Two-electron density-matrix bounds for methylphosphine (CH₃PH₂), (8e, 8o)

The model geometry is Cs, with these bond lengths in Å: C–P 1.86; C–H1, C–H3 1.10; C–H2 1.09; P–H4, P–H5 1.42. Angles: H2–C–P 114°, H1–C–P 109°, H4–P–C 97°. Dihedrals: H2–C–P–H4 −47°, H1–C–P–H4 75°, H3–C–P–H4 −169°. H is the Coulomb Hamiltonian of 8 electrons in the 8 natural orbitals of a ¹A′ CASSCF/def2-SVP solution, with 9 inner orbitals (8 a′, 1 a″) kept full. This finite model is defined by its integrals in double precision, and its lower bounds say nothing about the continuum.

Orbitals (Cs labels; main atomic weights):
1 (a′): σ(C–H1, C–H3); H1/H3 1s 31%, C 2p 24%, C 2s 17%
2 (a″): σ(C–H1, C–H3); C 2p 48%, H1/H3 1s 34%
3 (a′): σ(P–H); H4/H5 1s 34%, P 3p 33%, H1/H3 1s 14%
4 (a″): σ(P–H); H4/H5 1s 47%, P 3p 34%
5 (a″): σ*(P–H); P 3p 43%, H4/H5 1s 40%
6 (a′): σ*(P–H); H4/H5 1s 46%, P 3p 28%
7 (a′): σ*(C–H1, C–H3); H1/H3 1s 46%, C 2s 22%
8 (a″): σ*(C–H1, C–H3); H1/H3 1s 45%, C 2p 37%

The determinant Φ with occupations |22220000⟩ lies at −381.3709 hartree. E is H's lowest singlet eigenvalue, in millihartree (mEh) from there, and −E will be called the correlation energy. How closely does each positivity condition bound E, and what does it forbid?

Energy bounds are rounded outwards (lower ones down, upper ones up). The gaps and percentages that follow come from the printed numbers, and are rounded down where marked ≥.

⟨H⟩ is linear in the one- and two-electron density matrices (the moments), so its minimum under conditions that every state obeys is a lower bound, here certified in interval arithmetic. The minimizing moments are called the optimum. With annihilators a, occupations n = a†a and their total N, ⟨B†B⟩ ≥ 0 for any linear combination B of monomials aa (D), a†a† (Q) or a†a (G). For aaa (T1) or a†aa (T2), the three-electron terms cancel in ⟨B†B + BB†⟩ ≥ 0. The moments are spin-invariant, and obey the sum rules ⟨X(N − 8)⟩ = ⟨XS_z⟩ = 0 for X = 1 or a†a. So the 8 electrons form 10 singlet and 18 triplet pairs, as do the 8 holes. The 580 distinct moments fill blocks of these sizes.
operators | A′ | A″
D, Q, spin 0 | 20 | 16
D, Q, spin 1 | 12 | 16
G, spin 0 | 32 | 32
G, spin 1 | 32 | 32
T1, spin 1/2 | 84 | 84
T1, spin 3/2 | 28 | 28
T2, spin 1/2 | 256 | 256
T2, spin 3/2 | 112 | 112

H couples Φ by V = 99 mEh to a function with occupations |22111100⟩ that lies Δ = 1695 above it, so those two alone reach about Δ/2 − √(V² + Δ²/4) = −5.8. Full CI (900 ¹A′ functions) gives a state Ψ with the leading weights |22220000⟩ 0.960, |22111100⟩ 0.0055, |11220011⟩ 0.0037, |22202000⟩ 0.0029, |20220002⟩ 0.0023, |22200200⟩ 0.0018 and occupations 1.983, 1.981, 1.980, 1.976, 0.022, 0.021, 0.019, 0.018. Ψ proves E ≤ −64.5128 and is numerically exact, so a lower bound's gap to that is its own slack. Among cheaper upper bounds, CISD (81 functions) gives −62.64, CISDT (289 functions) gives −62.69 and CISDTQ (611 functions) gives −64.492.

In the ladder, Pauli caps each spin orbital at one electron. An eigenvalue is the least value of a condition's mean square over B with coefficients of norm 1, and the last column has those below −10⁻⁵ of the next two conditions, at each optimum.
conditions | E ≥ | gap | gap over −E | seconds | eigenvalues
D | −3776 | 3711.4872 | 5753% | 0.2 | Q −2.9, G −12
D+Pauli | −3279 | 3214.4872 | 4983% | 0.3 | Q −1.0, G −6.0
DQ | −186.3 | 121.7872 | 189% | 0.3 | G −3.0, T1 −0.50
DG | −68.21 | 3.6972 | 5.7% | 0.5 | Q −0.014, T1 −0.015
DQG | −67.12 | 2.6072 | 4.0% | 0.5 | T1 −0.0048, T2 −0.013
DQG+T1 | −64.844 | 0.3312 | 0.51% | 1.3 | T2 −0.0026
DQG+T2 | −64.5367 | 0.0239 | 0.037% | 7.9 | –
DQG+T1+T2 | −64.5364 | 0.0236 | 0.037% | 8.3 | –

D alone lets orbital 3 [σ(P–H)] hold 3.87 electrons, and Pauli closes 13% of the D gap.

The D+Pauli optimum violates Q, for example on orbital 3 [σ(P–H)]. For B = a†₃↑a†₃↓, B†B = (1−n₃↑)(1−n₃↓) = 1 − n₃↑ − n₃↓ + n₃↑n₃↓ has the mean 0.003 in Ψ, but −0.974 in that optimum. In all, Q closes 96% of the D+Pauli gap. Imposing this inequality alone gives E ≥ −3275, or 0.1% of the gain from Q.

The DQ optimum violates G, for example on orbitals 1, 2 [σ(C–H1, C–H3)] and 3, 4 [σ(P–H)]. Take B₁ = a†₄↓a₁↓ and B₂ = a†₂↑a₃↑.
rounded mean of | Ψ | DQ
B₁†B₁ = n₁↓(1−n₄↓) = n₁↓ − n₁↓n₄↓ | 0.012 | −0.251
B₂†B₂ = (1−n₂↑)n₃↑ = n₃↑ − n₂↑n₃↑ | 0.010 | −0.312
B₁†B₂ = a†₁↓a₄↓a†₂↑a₃↑ = −a†₁↓a†₂↑a₄↓a₃↑ | 0.001 | −0.867
The last column's −0.312 for B₂ is already impossible, and the cross term makes it worse. For B = B₁ + B₂, ⟨B†B⟩ = −0.251 − 0.312 − 2×0.867 = −2.297, against 0.024 in Ψ. In all, G closes 98% of the DQ gap. Imposing this 2×2 block alone gives E ≥ −185.5, or 0.7% of the gain from G. All of G on these 4 orbitals gives E ≥ −184.2, or 1.8% of that gain.

The DG optimum violates Q, for example on orbitals 2 [σ(C–H1, C–H3)], 4 [σ(P–H)], 5 [σ*(P–H)] and 8 [σ*(C–H1, C–H3)]. Take B₁ = a†₈↑a†₈↓, B₂ = a†₅↑a†₅↓, B₃ = a†₄↑a†₄↓ and B₄ = a†₂↑a†₂↓.
rounded mean of | Ψ | DG
B₁†B₁ = (1−n₈↑)(1−n₈↓) = 1 − n₈↑ − n₈↓ + n₈↑n₈↓ | 0.9857 | 0.9875
B₂†B₂ = (1−n₅↑)(1−n₅↓) = 1 − n₅↑ − n₅↓ + n₅↑n₅↓ | 0.9833 | 0.9860
B₃†B₃ = (1−n₄↑)(1−n₄↓) = 1 − n₄↑ − n₄↓ + n₄↑n₄↓ | 0.0056 | 0.0061
B₄†B₄ = (1−n₂↑)(1−n₂↓) = 1 − n₂↑ − n₂↓ + n₂↑n₂↓ | 0.0041 | 0.0055
B₁†B₂ = a₈↓a₈↑a†₅↑a†₅↓ = a†₅↑a†₅↓a₈↓a₈↑ | 0.0012 | 0.0033
B₁†B₃ = a₈↓a₈↑a†₄↑a†₄↓ = a†₄↑a†₄↓a₈↓a₈↑ | −0.0171 | −0.0272
B₁†B₄ = a₈↓a₈↑a†₂↑a†₂↓ = a†₂↑a†₂↓a₈↓a₈↑ | −0.0487 | −0.0681
B₂†B₃ = a₅↓a₅↑a†₄↑a†₄↓ = a†₄↑a†₄↓a₅↓a₅↑ | −0.0537 | −0.0684
B₂†B₄ = a₅↓a₅↑a†₂↑a†₂↓ = a†₂↑a†₂↓a₅↓a₅↑ | −0.0169 | −0.0380
B₃†B₄ = a₄↓a₄↑a†₂↑a†₂↓ = a†₂↑a†₂↓a₄↓a₄↑ | 0.0019 | −0.0005
For B = B₁ + B₂ + 7B₃ + 8B₄, the last column gives ⟨B†B⟩ = 0.9875 + 0.9860 + 49×0.0061 + 64×0.0055 + 2×0.0033 − 14×0.0272 − 16×0.0681 − 14×0.0684 − 16×0.0380 − 112×0.0005 = −0.4610, against 0.6802 in Ψ. In all, Q closes 29% of the DG gap. Imposing this 4×4 block alone gains next to nothing. All of Q on these 4 orbitals gives E ≥ −68.06, or 14% of the gain from Q.

The DQG optimum violates T1, for example on orbitals 2 [σ(C–H1, C–H3)], 3, 4 [σ(P–H)] and 5, 6 [σ*(P–H)]. Take B₁ = a₆↓a₃↑a₂↑ and B₂ = a₅↓a₄↑a₂↑ (braces are anticommutators).
rounded mean of | Ψ | DQG
{B₁†, B₁} = n₂↑n₃↑n₆↓ + (1−n₂↑)(1−n₃↑)(1−n₆↓) = 1 − n₂↑ − n₃↑ − n₆↓ + n₂↑n₃↑ + n₂↑n₆↓ + n₃↑n₆↓ | 0.0057 | 0.0048
{B₂†, B₂} = n₂↑n₄↑n₅↓ + (1−n₂↑)(1−n₄↑)(1−n₅↓) | 0.0038 | −0.0001
{B₁†, B₂} = [n₂↑ + (1−n₂↑)]a†₃↑a†₆↓a₅↓a₄↑ = a†₃↑a†₆↓a₅↓a₄↑ | 0.0033 | 0.0027
The last column's −0.0001 for B₂ is already impossible, and the cross term makes it worse. For B = B₁ − 2B₂, ⟨B†B + BB†⟩ = 0.0048 − 4×0.0001 − 4×0.0027 = −0.0064, against 0.0077 in Ψ. In all, T1 closes 87% of the DQG gap. Imposing this 2×2 block alone gains next to nothing. All of T1 on these 5 orbitals gives E ≥ −67.10, or 0.9% of the gain from T1.

The DQG optimum violates T2, for example on orbitals 2 [σ(C–H1, C–H3)] and 5, 6 [σ*(P–H)]. Take B₁ = a†₅↓a₆↑a₂↓ and B₂ = a†₆↓a₅↑a₂↓.
rounded mean of | Ψ | DQG
{B₁†, B₁} = n₂↓(1−n₅↓)n₆↑ + (1−n₂↓)n₅↓(1−n₆↑) = n₅↓ − n₂↓n₅↓ + n₂↓n₆↑ − n₅↓n₆↑ | 0.0073 | 0.0098
{B₂†, B₂} = n₂↓n₅↑(1−n₆↓) + (1−n₂↓)(1−n₅↑)n₆↓ | 0.0060 | 0.0021
{B₁†, B₂} = −[n₂↓ + (1−n₂↓)]a†₆↑a†₆↓a₅↓a₅↑ = −a†₆↑a†₆↓a₅↓a₅↑ | −0.0047 | −0.0053
In the last column the cross term's size exceeds the Cauchy–Schwarz limit √(0.0098×0.0021) = 0.0045. For B = B₁ + 2B₂, ⟨B†B + BB†⟩ = 0.0098 + 4×0.0021 − 4×0.0053 = −0.0030, against 0.0125 in Ψ. In all, T2 closes 99.1% of the DQG gap. Imposing this 2×2 block alone gains next to nothing. All of T2 on these 3 orbitals gains next to nothing.

T2 closes 93% of the DQG+T1 gap. Its eigenvalue −0.0026 at that optimum belongs to B = 0.24 n₆↓a₄↑ + 0.24 n₆↑a₄↑ + 0.24 n₅↑a₄↑ + 0.24 n₅↓a₄↑ − 0.24 n₄↓a₄↑ + …

The optima's moments, here and above, are uncertified. In this selection, n with no arrow counts both spins, and S is an orbital's spin.
rounded mean of | Ψ | DQG+T1+T2 | DQG+T1 | DQG | DQ
n₁ | 1.983 | 1.983 | 1.983 | 1.981 | 1.000
n₂ | 1.981 | 1.981 | 1.981 | 1.980 | 1.000
n₃ | 1.980 | 1.980 | 1.980 | 1.979 | 1.000
n₄ | 1.976 | 1.976 | 1.975 | 1.976 | 1.000
n₅ | 0.022 | 0.022 | 0.022 | 0.024 | 1.000
n₆ | 0.021 | 0.021 | 0.022 | 0.021 | 1.000
n₇ | 0.019 | 0.019 | 0.019 | 0.019 | 1.000
n₈ | 0.018 | 0.018 | 0.019 | 0.020 | 1.000
a†₅↑a†₅↓a₄↓a₄↑ | −0.054 | −0.054 | −0.054 | −0.064 | 0.000
a†₈↑a†₈↓a₂↓a₂↑ | −0.049 | −0.049 | −0.050 | −0.062 | 0.000
a†₆↑a†₆↓a₄↓a₄↑ | −0.042 | −0.042 | −0.044 | −0.044 | 0.000
S₅·S₆ | −0.006 | −0.006 | −0.006 | −0.004 | −0.593
S₃·S₄ | −0.005 | −0.005 | −0.004 | −0.004 | −1.311

So −64.5364 ≤ E ≤ −64.5128. CISD provably holds at least 62.64/67.12 ≥ 93.3% of the correlation energy by DQG, and 62.64/64.5364 ≥ 97.0% by DQG+T1+T2.